Boundary terms in a cluster bound for the Kondo lattice model on the kagome lattice at n = 1

Spin-½ electrons move on an infinite two-dimensional lattice with sites A, B and C in each cell. Each site i also has a localized spin ½, labelled i′. Each cell's bonds, with the far end's cell offset in brackets, are A–B, A–C, B–C, B–A(1,0), C–A(0,1), B–C(1,−1). Each site has four bonds.

  H = −Σ_bonds t T_ij + Σ_sites J_K S_i·S_i′,

with T_ij = Σ_σ (c†_iσ c_jσ + h.c.), n_i = n_i↑ + n_i↓ and S_i the spin at i. Here t = 1 and J_K = 1. There is n = 1 electron per site, and e is the ground-state energy per site.

Take the cluster A00 B00 C00 A01, with sites numbered 1 to 4 in that order. Sites are named by position, so B10 is site B of cell (1,0). Which equalities between the means of equivalent operators raise its lower bound on e most, once the weights of H's own terms are optimized?

Bounds are rounded outwards (lower ones down, upper ones up). Gaps and percentages come from the printed numbers.

Averaging a ground state over the lattice's symmetries keeps its energy and gives equivalent terms equal means. All sites are equivalent. So if a cluster operator h has the same total coefficient, for each type of term, as one cell of H − μ Σ n_i, then 3e − 3μ = ⟨h⟩, which is at least the lowest level λ of h over all sectors of particle number and Sᶻ. Each bound has its own best μ, and a cluster's means refer to a mixture of the lowest states of h with the right density. The cluster has the bonds 12 13 23 34. Equal weights give
  h = −1.5(T_12 + T_13 + T_23 + T_34) + 0.75(S_1·S_1′ + S_2·S_2′ + S_3·S_3′ + S_4·S_4′) − μ[0.75(n_1 + n_2 + n_3 + n_4)],
and e ≥ −2.5229 at μ ≈ 0.00. The largest sector has 346 states. Some of the means that should agree are (uncertified)
  S_1·S_1′ −0.108, S_2·S_2′ −0.108, S_3·S_3′ −0.075, S_4·S_4′ −0.095;
  T_12 1.595, T_13 0.872, T_23 0.872, T_34 1.515;
  n_1 0.834, n_2 0.834, n_3 0.894, n_4 1.437.
The optimized weights, at μ = 1.13, round to
  h = −1.34 T_12 − 3.96(T_13 + T_23)/2 − 0.7 T_34 + 0.81(S_1·S_1′ + S_2·S_2′)/2 + 2.08 S_3·S_3′ + 0.11 S_4·S_4′ − 2.32(n_1 + n_2)/2 − 1.15 n_3 + 0.08 n_4.
With 0, 1, 2, … electrons the lowest levels are about 0.00, −5.46, −9.60, −9.988, −10.004, −9.989, −9.61, −9.06, −6.78. The proved minimum gives e ≥ [−10.0039 + 1.13 × 3]/3 ≥ −2.2047. A separate certificate, not shown, has less rounded coefficients, and its own minimum over all particle numbers gives −2.2041.

Upper bounds come from trial states. Uncorrelated sites, filled at random so as to minimize just the on-site terms, have energy −0.75. A Fermi sea among frozen local spins (a net spin of 0.06 per site) gives e ≤ −1.7433. Separate strips holding 5/6 of the bonds, in matrix-product states of bond dimension 50, give e ≤ −1.6211. A gap is the distance from a lower bound to −1.7433, relative to the energy −0.75 + 1.7433 = 0.9933 gained over the uncorrelated sites.

If operators F and G are equivalent in the lattice, a multiple of F − G may be added to h, and the best one forces ⟨F⟩ = ⟨G⟩. We write S_ij = ½ c†_i σ c_j + h.c. (σ being the Pauli matrices). For the five types of operator whose means disagree most, among simple ones on up to three orbitals, imposing just the most violated relation gives
  S_1′·S_12 − S_3′·S_34, with mean 0.506: e ≥ −2.1623;
  n_2 S_2′·S_3′ − n_4 S_3′·S_4′, with mean 0.376: e ≥ −2.2020;
  S_2′·S_3′ − S_1′·S_2′, with mean 0.250: e ≥ −2.2018;
  n_1 S_2′·S_3′ − n_3 S_1′·S_2′, with mean 0.245: e ≥ −2.2013;
  S_2′·S_24 − S_4′·S_24, with mean 0.245: e ≥ −2.2027.
Each step below makes such trials and keeps the best, reoptimizing all coefficients. An arrow is a translation, and ~ another symmetry.
step | F | G | their sites | ⟨F⟩, ⟨G⟩ before | both after | lower bound | its rise as a share of the starting gap
1 | S_1′·S_12 | S_3′·S_34 | A00 B00 ~ C00 A01 | 0.228, −0.278 | −0.058 | −2.1623 | 9.1%
2 | S_1′·S_13 | S_3′·S_34 | A00 C00 ~ C00 A01 | 0.270, −0.058 | 0.067 | −2.1295 | 7.1%
3 | S_1′·S_2′ | S_1′·S_3′ | A00 B00 ~ A00 C00 | 0.053, −0.486 | −0.353 | −2.1271 | 0.5%
4 | S_2′·S_3′ | S_1′·S_3′ | B00 C00 ~ A00 C00 | 0.067, −0.353 | −0.232 | −2.1248 | 0.5%
5 | S_3′·S_4 | S_1′·S_2 | C00 A01 ~ A00 B00 | 0.169, −0.013 | 0.083 | −2.1154 | 2.0%
6 | S_2′·S_23 | S_4′·S_34 | B00 C00 ~ A01 C00 | 0.195, −0.055 | 0.030 | −2.1145 | 0.2%
7 | n_3 S_3′·S_4 | n_2 S_1·S_2′ | C00 A01 ~ B00 A00 | 0.075, −0.181 | 0.039 | −2.1074 | 1.5%
8 | n_4 T_13 | n_1 T_34 | A01 A00 C00 ~ A00 C00 A01 | 1.120, 0.967 | 1.072 | −2.1066 | 0.2%
9 | n_4 T_23 | n_2 T_34 | A01 B00 C00 ~ B00 C00 A01 | 1.112, 0.943 | 1.071 | −2.1058 | 0.2%

At step 2 the largest mismatch, 0.764 between S_1′·S_14 and S_4′·S_14, would have gained 0.0055, against 0.0328 for the one kept.

Optimizing the weights of H's terms imposes 9 relations and gives −2.2041. Whole families (on any orbitals, primed or not), with d_i = n_i↑ n_i↓, P_ij = c†_i↑ c†_i↓ c_j↓ c_j↑ + h.c., X_ij = Σ_σ (c†_iσ c_jσ + h.c.) n_i,−σ, Y_ij = Σ_σ (c†_iσ c_jσ + h.c.)(n_i,−σ − n_j,−σ)² and R_kij = c†_k↑ c†_k↓ (c_i↓ c_j↑ + c_j↓ c_i↑) + h.c., add to that:
family | more relations | lower bound | share of that gap closed
+ S_k·S_ij | 17 | −2.1124 | 20%
+ n_k S_i·S_j | 46 | −2.1423 | 13%
+ d_k S_i·S_j | 46 | −2.1552 | 11%
+ X_ij | 9 | −2.1772 | 5.8%
+ S_i·S_j | 15 | −2.1898 | 3.1%
+ d_i d_j | 3 | −2.1959 | 1.8%
+ n_k T_ij | 4 | −2.1961 | 1.7%
+ n_i d_j | 9 | −2.1978 | 1.4%
+ d_k T_ij | 4 | −2.1991 | 1.1%
+ R_kij | 4 | −2.2012 | 0.6%
+ d_i | 3 | −2.2034 | 0.2%
+ n_i n_j | 3 | −2.2035 | 0.1%
+ P_ij | 3 | −2.2036 | 0.1%
+ the families on up to two orbitals together | 48 | −2.1636 | 8.8%
The first eight families' largest mismatches at the optimized weights are S_1′·S_12 0.228 against S_3′·S_34 −0.278; n_2 S_2′·S_3′ 0.022 against n_4 S_3′·S_4′ −0.354; d_1 S_1′·S_3′ 0.008 against d_4 S_3′·S_4′ −0.135; X_12 0.553 against X_34 0.414; S_2′·S_3′ −0.004 against S_1′·S_2′ −0.254; d_3 d_4 0.026 against d_1 d_2 0.001; n_4 T_23 1.150 against n_2 T_34 1.028; n_4 d_3 0.160 against n_2 d_1 0.133.
The family Y_ij, with three relations, gains next to nothing alone and has no row.

Result: −2.1058 ≤ e ≤ −1.7433, a gap of 36%. The lower bound comes from step 9, by a separate certificate that is not shown.